The three lowest ¹D° levels of Li⁺, with the repulsion screened at κ = 0.1

Two electrons move in continuous space around a fixed nucleus of charge 3. In atomic units,
H = p₁²/2 + p₂²/2 − 3/r₁ − 3/r₂ + exp(−0.1r₁₂)/r₁₂.
The ¹D° sector has L = 2, odd parity and symmetry in the positions of 1 and 2. It has no s orbitals, so its continuum starts at E∞ = −1.125, the 2p energy of Li²⁺. Enclose its lowest levels E₁ ≤ E₂ ≤ E₃, relative to the binding energies Bₖ = E∞ − Eₖ, taking the bound on E₄ from a homotopy.

Bounds and the final ranges are rounded outwards (lower ends down, upper ends up), but Ritz values along the path to the nearest. Gaps, shortfalls and margins come from the printed numbers, unless stated otherwise.

The start. Dropping exp(−0.1r₁₂)/r₁₂ leaves the hydrogenic H(0), whose lowest ¹D° levels are at least −1.6250 (2p3d), −1.4063 (2p4d), −1.3050 (2p5d), −1.2500 (2p6d), −1.2169 (2p7d), −1.1954 (2p8d), −1.1806 (2p9d), −1.1700 (2p10d), −1.1622 (2p11d), −1.1563 (2p12d) and −1.1517 (2p13d).

The homotopy. H(t) = H(0) + t × exp(−0.1r₁₂)/r₁₂ increases with t, so a lower bound on a level holds for all later t. Each step picks a t at which level j is still under the known bound ρ on level j + 1, and bounds level j by Temple's inequality, Eⱼ ≥ ⟨H⟩ − σ²/(ρ − ⟨H⟩), for a function of 179 terms with variance σ². It starts from H(0)'s level 5, and rounds each bound down:
t | known | ⟨H(t)⟩ | σ² | new
1 | E₅ ≥ −1.2169 | −1.22582 | 1.11e-7 | E₄ ≥ −1.2259
So the index falls from 5 to 4, and that level's Ritz value at t = 1 is −1.2258.

The lowest Ritz values along the path, in the homotopy's space of 179 terms:
t | E₁ | E₂ | E₃ | E₄
0 | −1.6250 | −1.4063 | −1.3050 | −1.2500
0.25 | −1.5770 | −1.3832 | −1.2930 | −1.2433
0.5 | −1.5319 | −1.3620 | −1.2820 | −1.2370
0.75 | −1.4897 | −1.3426 | −1.2719 | −1.2312
1 | −1.4505 | −1.3248 | −1.2626 | −1.2258

Temple and Lehmann. Take the bound on E₄ as ρ = −1.2259. No level lies between E₃ and ρ, so (H − E₃)(H + 1.2259) ≥ 0. Any ψ with ⟨H⟩ < −1.2259 and variance σ² then gives E₃ ≥ ⟨H⟩ − σ²/(−1.2259 − ⟨H⟩). Temple's bound uses the third Rayleigh–Ritz function, and Lehmann's the function that maximizes the right-hand side, among
ψ = [Aw₂P(Ω) + Aw₁P(Ω − 2)] exp(−1.5r₁ − 0.52r₂) + Aw₂P(Ω − 2) exp(−2.2r₁ − 2.2r₂) + (1 ↔ 2),
where wⱼ = xⱼ + iyⱼ, A = w₁z₂ − z₁w₂, and each P(n) is any polynomial of degree n in r₁, r₂, r₁₂ (absent for n < 0). The table gives the Ritz upper bound, that function's variance, the two lower bounds, and the gap from Lehmann to Ritz.
Ω | terms | Ritz | σ² | Temple | Lehmann | gap/B₃ | seconds
1 | 4 | −0.63 | 0.224 | – | – | – | 0.06
2 | 12 | −1.259 | 0.00175 | −1.312 | −1.294 | 0.25 | 0.2
3 | 28 | −1.2624 | 2.20e-4 | −1.2685 | −1.2664 | 0.029 | 0.4
4 | 55 | −1.26256 | 3.91e-5 | −1.2637 | −1.26308 | 0.0038 | 0.7
5 | 96 | −1.262575 | 4.45e-6 | −1.26270 | −1.262642 | 4.9e-4 | 2
6 | 154 | −1.2625760 | 4.14e-7 | −1.262588 | −1.2625817 | 4.1e-5 | 3
Up to Ω = 1 the Ritz value exceeds −1.2259, so no lower bound is given. Interval arithmetic certifies −1.2625817 ≤ E₃ ≤ −1.2625760, and the upper bound gives the scale B₃ ≈ 0.1376.

A certificate of 10 terms:
ψ = (1 − 0.258r₂ + 0.0576r₁₂ − 0.0154r₂r₁₂ + 0.00159r₂³ + 0.000912r₂²r₁₂) Aw₂ exp(−1.5r₁ − 0.52r₂) + (−0.0651 + 0.0127r₂ − 0.00427r₁₂) Aw₁ exp(−1.5r₁ − 0.52r₂) + (0.461r₁₂) Aw₂ exp(−2.2r₁ − 2.2r₂) + (1 ↔ 2)
has ⟨H⟩ ≈ −1.26255 and σ² ≈ 1.56e-4. Subtracting 1.56e-4/0.03665 gives E₃ ≥ −1.2669, which is 0.031 B₃ short of the upper bound. Refitting without each term in turn, with unrounded coefficients, multiplies the shortfall by 9.7, 11, 2.6, 2.6, 15, 2.3, 1.5, 1.3, 1.1, 1.2.

Uncertified moments of three trial functions for E₃, where a cusp is the mean logarithmic slope of ψ/A at contact:
function | Ritz, Ω = 2 | Lehmann, Ω = 2 | Ritz, Ω = 6
⟨r₁⟩ = ⟨r₂⟩ | 7.004 | 7.402 | 8.023
⟨r₁₂⟩ | 12.52 | 13.28 | 14.53
⟨1/r₁₂⟩ | 0.1133 | 0.09977 | 0.09021
cusp in r₁ (Kato's value: −1.5) | −1.497 | −1.500 | −1.500

Level 2. The lower bound on E₃, rounded down, now serves as ρ = −1.2626, with
ψ = [Aw₂P(Ω) + Aw₁P(Ω − 2)] exp(−1.5r₁ − 0.85r₂) + Aw₂P(Ω − 2) exp(−2.2r₁ − 2.2r₂) + (1 ↔ 2).
Ω | terms | Ritz | σ² | Temple | Lehmann | gap/B₂ | seconds
1 | 4 | −1.25 | 0.0240 | – | – | – | 0.06
2 | 12 | −1.314 | 0.00673 | −1.45 | −1.352 | 0.19 | 0.2
3 | 28 | −1.3236 | 0.00126 | −1.345 | −1.3259 | 0.012 | 0.4
4 | 55 | −1.32473 | 1.54e-4 | −1.3273 | −1.32489 | 8.0e-4 | 0.7
5 | 96 | −1.3248179 | 1.04e-5 | −1.32499 | −1.3248253 | 3.7e-5 | 2
6 | 154 | −1.32482214 | 5.12e-7 | −1.3248304 | −1.32482250 | 1.8e-6 | 3
Up to Ω = 1 the Ritz value exceeds −1.2626, so no lower bound is given. At Ω = 2, by the unrounded values, Lehmann gives up about 0.0040 in ⟨H⟩ to cut σ² from 0.00673 to 0.00197. So −1.32482250 ≤ E₂ ≤ −1.32482214, and the upper bound gives the scale B₂ ≈ 0.1998.

A certificate of 9 terms:
ψ = (1 − 0.26r₂ + 0.088r₁₂ + 0.077r₂² − 0.0096r₁r₂ + 0.016r₁r₁₂ − 0.0089r₁₂² − 0.015r₂³ − 0.0011r₁r₂r₁₂) Aw₂ exp(−1.5r₁ − 0.85r₂) + (1 ↔ 2)
has ⟨H⟩ ≈ −1.32122 and σ² ≈ 5.41e-4. Subtracting 5.41e-4/0.05862 gives E₂ ≥ −1.3305, which is 0.028 B₂ short of the upper bound. Refitted without each term in turn, the shortfall grows by factors of 10, 2.5, 2.5, 2.3, 1.2, 1.4, 2.2, 9.1, 1.1.

Where the slack in E₂ is. By quadrature, each range of the larger distance holds these shares of the Ritz function's probability and variance:
max(r₁, r₂) | probability at Ω = 5 | σ² at Ω = 2 | σ² at Ω = 5
below 0.7 | < 0.1% | 9.3% | 36.1%
0.7 to 2 | 1.5% | 50.9% | 26.0%
2 to 9 | 44.4% | 32.0% | 26.2%
9 to 20 | 54.0% | 7.8% | 10.4%
above 20 | 0.1% | < 0.1% | 1.3%

Level 1. The lower bound on E₂, rounded down, now serves as ρ = −1.325, with
ψ = [Aw₂P(Ω) + Aw₁P(Ω − 2)] exp(−1.5r₁ − 1.1r₂) + Aw₂P(Ω − 2) exp(−2.2r₁ − 2.2r₂) + (1 ↔ 2).
Ω | terms | Ritz | σ² | Temple | Lehmann | gap/B₁ | seconds
0 | 1 | −1.4049 | 0.0219 | −1.68 | −1.68 | 0.85 | 0.04
1 | 4 | −1.4439 | 0.00415 | −1.479 | −1.461 | 0.053 | 0.06
2 | 12 | −1.44998 | 7.24e-4 | −1.4558 | −1.4512 | 0.0037 | 0.2
3 | 28 | −1.450500 | 6.61e-5 | −1.45103 | −1.450567 | 2.1e-4 | 0.4
4 | 55 | −1.4505286 | 3.01e-6 | −1.450553 | −1.4505327 | 1.3e-5 | 0.8
5 | 96 | −1.45052958 | 1.60e-7 | −1.4505309 | −1.45053002 | 1.4e-6 | 2
At Ω = 2, by the unrounded values, Lehmann gives up about 0.0011 in ⟨H⟩ to cut σ² from 7.24e-4 to 2.71e-4. So −1.45053002 ≤ E₁ ≤ −1.45052958, and the upper bound gives the scale B₁ ≈ 0.3255.

A certificate of 8 terms:
ψ = (1 + 0.19r₂ + 0.11r₁₂ − 0.043r₁r₂ + 0.031r₂r₁₂ + 0.046r₁r₁₂ − 0.017r₁₂² + 0.013r₂³) Aw₂ exp(−1.5r₁ − 1.1r₂) + (1 ↔ 2)
has ⟨H⟩ ≈ −1.450242 and σ² ≈ 9.56e-5. Subtracting 9.56e-5/0.125242 gives E₁ ≥ −1.45101, which is 0.0015 B₁ short of the upper bound. Refitted without each term in turn, the shortfall grows by factors of 47, 7.7, 4.2, 3.8, 2.2, 4.4, 2.2, 12.

What mattered for E₁. With the space at Ω = 4 restricted in one way at a time, the unrounded bounds lie this far from the unrounded Ritz value at Ω = 5, in units of B₁:
restriction | terms | Ritz above | Lehmann below
full space | 55 | 2.8e-6 | 9.5e-6
without exp(−2.2r₁ − 2.2r₂) | 45 | 9.7e-6 | 1.5e-5
no r₁₂ in P | 27 | 0.0037 | 0.030
even powers of r₁₂ in P | 36 | 1.4e-4 | 0.0046
P linear in r₁₂ | 43 | 1.9e-5 | 4.0e-4
P quadratic in r₁₂ | 51 | 3.0e-6 | 1.9e-5
only the factor Aw₂ | 45 | 5.4e-6 | 1.4e-5

What the starting level buys:
start at t = 0 | steps in t | E₄ ≥ | margin over E₃'s upper bound, in B₃
E₄ ≥ −1.25 | none | −1.25 | 0.091
E₅ ≥ −1.2169 | 1 | −1.2259 | 0.27
E₆ ≥ −1.1954 | 1, 1 | −1.2259 | 0.27
E₇ ≥ −1.1806 | 1, 1, 1 | −1.2259 | 0.27
E₈ ≥ −1.17 | 1, 1, 1, 1 | −1.2259 | 0.27
E₉ ≥ −1.1622 | 1, 1, 1, 1, 1 | −1.2259 | 0.27
E₁₀ ≥ −1.1563 | 1, 1, 1, 1, 1, 1 | −1.2259 | 0.27
E₁₁ ≥ −1.1517 | 1, 1, 1, 1, 1, 1, 1 | −1.2259 | 0.27

What follows. One unit of energy is about 27.211 eV, and the approximate values come from the lower ends. The last 2 columns show how far each lower bound falls short of the best upper one, divided by that level's scale.
k | Bₖ | ≈ Bₖ in eV | H(0) | Lehmann
1 | 0.32552958 to 0.32553002 | 8.86 | 0.54 | 1.4e-6
2 | 0.19982214 to 0.19982250 | 5.44 | 0.41 | 1.8e-6
3 | 0.1375760 to 0.1375817 | 3.74 | 0.31 | 4.1e-5
The fourth ¹D° level is bound by at most 0.11.